Ground-space overlaps and the gap of a 4-state chain with a matrix-product ground state

On an infinite chain with the states |0⟩, |1⟩, |2⟩, |3⟩, Ω has amplitudes ⋯A(s₁)A(s₂)⋯, where
A(0) = [[0,1], [0,0]]
A(1) = [[1,0], [0,−1]]
A(2) = [[0,0], [0,2]]
A(3) = [[0,2], [1,0]]
In H = Σhᵢ, each h projects 2 adjacent sites on the kernel of their density matrix in Ω. Bound the bulk gap Δ.

All bounds are rounded outwards (lower ones down, upper ones up). Percentages come from the printed bounds.

The entries of A(s₁)A(s₂) give the 2-site states that occur in Ω:
(1,1): |03⟩ + |11⟩ + 2|33⟩
(1,2): −|01⟩ + 2|02⟩ + |10⟩ + 2|13⟩ − 2|31⟩ + 4|32⟩
(2,1): −|13⟩ + 2|23⟩ + |31⟩
(2,2): |11⟩ − 2|12⟩ − 2|21⟩ + 4|22⟩ + |30⟩ + 2|33⟩
They span 4 of 16 dimensions. Products of length 1 span all 2×2 matrices and 2 sites have exactly 4 zero-energy states. So on any longer stretch those differ only by their end indices, and Ω is the infinite chain's only one.

Lower bounds. Let εₘ be the least nonzero level of m consecutive terms with open ends. Terms more than 1 apart commute, so their products are ≥ 0, and ‖h‖ ≤ 1. Squaring the block and adding its translates, as Knabe did, then gives Δ ≥ (mεₘ − 1)/(m − 1), which no length below makes positive. A semidefinite program also finds a γ for which H² − γH splits into positive m-term pieces and positive distant products, so Δ ≥ γ.
m | largest matrix | εₘ ≥ | unknowns in the program | γ | seconds
2 | 31 | 0.2224 | 32 | 0.0569 | 0.05
3 | 127 | 0.1785 | 872 | 0.0821 | 1
4 | 511 | 0.1487 | – | not run | 0.3

The transfer map E(X) = ΣA(s)XA(s)ᵀ is [[1,5], [1,5]] on X₁₁,X₂₂ and [[−1,2], [2,−1]] on X₁₂,X₂₁. From (x + 3)x(x − 1)(x − 6) = 0 its top eigenvalue is λ = 6, with left eigenvector L = diag(1, 5) and right R = diag(1, 1). The next in modulus is −3, so the correlation length is 1.44.

Inner products of n-site ground states are entries of Eⁿ, here block by block:
E²: [[6,30], [6,30]]; [[5,−4], [−4,5]]
E³: [[36,180], [36,180]]; [[−13,14], [14,−13]]
E⁴: [[216,1080], [216,1080]]; [[41,−40], [−40,41]]
E⁵: [[1296,6480], [1296,6480]]; [[−121,122], [122,−121]]
They fix δ = ‖G_XY G_YZ − G_XYZ‖, where G projects on the zero-energy states of adjacent stretches X, Y, Z. Following Fannes, Nachtergaele and Werner, cover the chain by blocks XY of m terms, s = |X| = |Z| sites apart. Each is at least εₘ(1 − G), and those projectors add up to an operator with gap at least 1 − 2δ. Averaging over the s placements gives Δ ≥ (s/m)εₘ(1 − 2δ):
2+1+2 sites: δ ≤ 0.783, no bound
2+2+2 sites: δ ≤ 0.301, Δ ≥ (2/3)·0.1785·0.398 ≥ 0.0473
3+2+3 sites: δ ≤ 0.316, Δ ≥ (3/4)·0.1487·0.368 ≥ 0.0410
Nachtergaele's martingale method instead sorts an excitation by the leftmost site Z at which it leaves the ground space. If YZ has n sites and m terms, X is infinite and δ√n < 1, then Δ ≥ εₘ(1 − δ√n)²/m:
∞+2+1 sites: δ ≤ 0.279, δ√3 ≤ 0.484, Δ ≥ 0.2224·0.516²/2 ≥ 0.0296
∞+3+1 sites: δ ≤ 0.15, δ√4 ≤ 0.3, Δ ≥ 0.1785·0.7²/3 ≥ 0.0291
∞+4+1 sites: δ ≤ 0.0723, δ√5 ≤ 0.162, Δ ≥ 0.1487·0.838²/4 ≥ 0.0261

One site has density matrix [[1,0,0,2], [0,6,−10,0], [0,−10,20,0], [2,0,0,9]]/36. A single mode Σₓe^(ikx)(Oₓ − ⟨O⟩)Ω is orthogonal to Ω, so Δ is at most its energy f/S, where f and S are the Fourier sums over all x of ⟨O₀†HOₓ⟩ and of the connected Cₓ = ⟨O₀†Oₓ⟩. The 9 best distinct bounds from the |s⟩⟨t|, with k the best multiple of π/2 or π/3 for each O:
O | ⟨O⟩ | C₀, C₁, C₂ | f | k | S | Δ ≤
|1⟩⟨3| | 0 | 1/4, −1/24, 11/432 | 0.400 − 0.0103 cos k | π | 109/252 | 0.949
|2⟩⟨0| | 0 | 1/36, 0, 0 | 0.0200 + (2/279) cos k | π | 1/36 | 0.462
|2⟩⟨1| | −5/18 | 29/324, 5/324, 0 | 0.0917 + 0.0226 cos k | 0 | 13/108 | 0.950
|2⟩⟨2| | 5/9 | 20/81, 5/81, 0 | 0.259 + (20/837) cos k | 0 | 10/27 | 0.764
|2⟩⟨3| | 0 | 1/4, 0, 5/81 | 0.1798 + 0.01935 cos k | π | 349/756 | 0.348
|3⟩⟨0| | 1/18 | 2/81, −1/324, 0 | 0.02032 − (17/2952) cos k | 0 | 1/54 | 0.787
|3⟩⟨1| | 0 | 1/6, −1/24, 11/432 | 0.0924 − (85/45756) cos k | π | 22/63 | 0.270
|3⟩⟨2| | 0 | 5/9, 0, 5/81 | 0.269 + (155/2214) cos k | π | 145/189 | 0.260
|3⟩⟨3| | 1/4 | 3/16, 7/144, 0 | 0.1722 + 0.007345 cos k | 0 | 41/144 | 0.631
Optimizing a plane wave of one tensor that replaces the A's on 1, 2, 3, 4 sites (12, 48, 192, 768 parameters, 3 s) gives Δ ≤ 0.0850, 0.0847, 0.0847, 0.0847 at k = π.

So 0.0821 ≤ Δ ≤ 0.0847, a width of 3.1% of the upper bound. Overlapping blocks reach 56% of the upper bound, and the martingale method 35%.